Anticommutation bounds for the Kitaev model in a field on a 12-site fragment of the honeycomb lattice

With Pauli matrices X, Y, Z on 12 sites, H is the sum of
3XᵢXⱼ on i–j = 1–4, 5–7, 6–8, 9–11
YᵢYⱼ on i–j = 2–3, 4–5, 8–9
3ZᵢZⱼ on i–j = 2–5, 4–6, 7–9, 8–10, 11–12
−Zᵢ on every site
Bound its lowest eigenvalue E₀.

Bounds, including those on the stars' eigenvalues, are rounded outwards (lower ones down, upper ones up). Percentages come from the printed bounds.

The 24 terms alone give E₀ ≥ −9×3 − 15×1 = −42. If strings P anticommute in pairs, (Σ cP)² = Σ c². Split H into such groups, and add up their minima:
  3X₁X₄ + Y₄Y₅ + 3Z₄Z₆ ≥ −√19
  3X₅X₇ + 3Z₇Z₉ ≥ −√18
  3X₆X₈ + Y₈Y₉ + 3Z₈Z₁₀ ≥ −√19
  3X₉X₁₁ + 3Z₁₁Z₁₂ ≥ −√18
  Y₂Y₃ + 3Z₂Z₅ ≥ −√10
  the 12 terms left, one by one, ≥ −12
So E₀ ≥ −2×√19 − 2×√18 − √10 − 12×1 ≥ −32.366.

Halving some terms between two groups does better:
  1.5X₁X₄ + 0.5Y₄Y₅ + 3Z₄Z₆ ≥ −√11.5
  1.5X₁X₄ − Z₄ ≥ −√3.25
  1.5X₅X₇ + 0.5Y₄Y₅ + 3Z₂Z₅ ≥ −√11.5
  1.5X₅X₇ − Z₇ ≥ −√3.25
  1.5X₆X₈ + 0.5Y₈Y₉ + 3Z₈Z₁₀ ≥ −√11.5
  1.5X₆X₈ − Z₈ ≥ −√3.25
  1.5X₉X₁₁ + 0.5Y₈Y₉ + 3Z₇Z₉ ≥ −√11.5
  1.5X₉X₁₁ + 3Z₁₁Z₁₂ ≥ −√11.25
  0.5Y₂Y₃ − Z₂ ≥ −√1.25
  0.5Y₂Y₃ − Z₃ ≥ −√1.25
  the 7 terms left, one by one, ≥ −7
So E₀ ≥ −4×√11.5 − 3×√3.25 − √11.25 − 2×√1.25 − 7×1 ≥ −31.564.

Or split H into stars, each with the field on a site and half of each of its bonds. Their lowest eigenvalues are at least −1.803 for {1}, −2.55 for {2}, −1.119 for {3}, −2.959 for {4,5,8,9}, −2.916 for {6,7,11} and −2.5 for {10,12}, so E₀ ≥ −31.056.

From above, take a stabilizer state with Z₂ = Z₃ = Z₆ = Z₇ = Z₁₀ = Z₁₂ = +1 and X₁X₄ = Z₂Z₅ = Z₇Z₉ = Z₈Z₁₀ = Z₁₁Z₁₂ = −1. Then Z₅ = Z₂Z₅·Z₂ = −1 (frustrated), Z₈ = Z₈Z₁₀·Z₁₀ = −1 (frustrated), Z₉ = Z₇Z₉·Z₇ = −1 (frustrated) and Z₁₁ = Z₁₁Z₁₂·Z₁₂ = −1 (frustrated). The other 9 terms average 0, as each anticommutes with one of these (X₅X₇ with Z₇, X₆X₈ with Z₆, X₉X₁₁ with Z₇Z₉, Y₂Y₃ with Z₂, Y₄Y₅ with X₁X₄, Y₈Y₉ with Z₇Z₉, Z₄Z₆ with X₁X₄, Z₁ with X₁X₄, …). So E₀ ≤ −5×3 − 6×1 + 4×1 = −17.

A Lanczos vector on 4096 states certifies E₀ ≤ −21.36547. Relative to that upper bound, the groups are 48% off, the stars 45% and the stabilizer state 20%. A moment bound minimizes ⟨H⟩ requiring only ⟨O†O⟩ ≥ 0, for O in the span of 1 and:
  the 36 single Paulis (104 moments after symmetry): E₀ ≥ −31.241, 46% off
  the 24 terms, knowing only which anticommute (Lovász): E₀ ≥ −30.337, 42% off
  the terms, with their true products (255 moments): E₀ ≥ −22.598, 5.8% off
  + all strings on a site or bond (774 moments, 0.3 s): E₀ ≥ −21.645, 1.3% off
  + products of touching terms (986 moments, 0.5 s): E₀ ≥ −21.408, 0.20% off

Uncertified means of each type of term:
term | Lovász | last relaxation | a ground state
XX | −0.465 | −0.640 | −0.641
YY | −0.227 | −0.232 | −0.207
ZZ | −0.883 | −0.698 | −0.702
Z | 0.903 | 0.213 | 0.210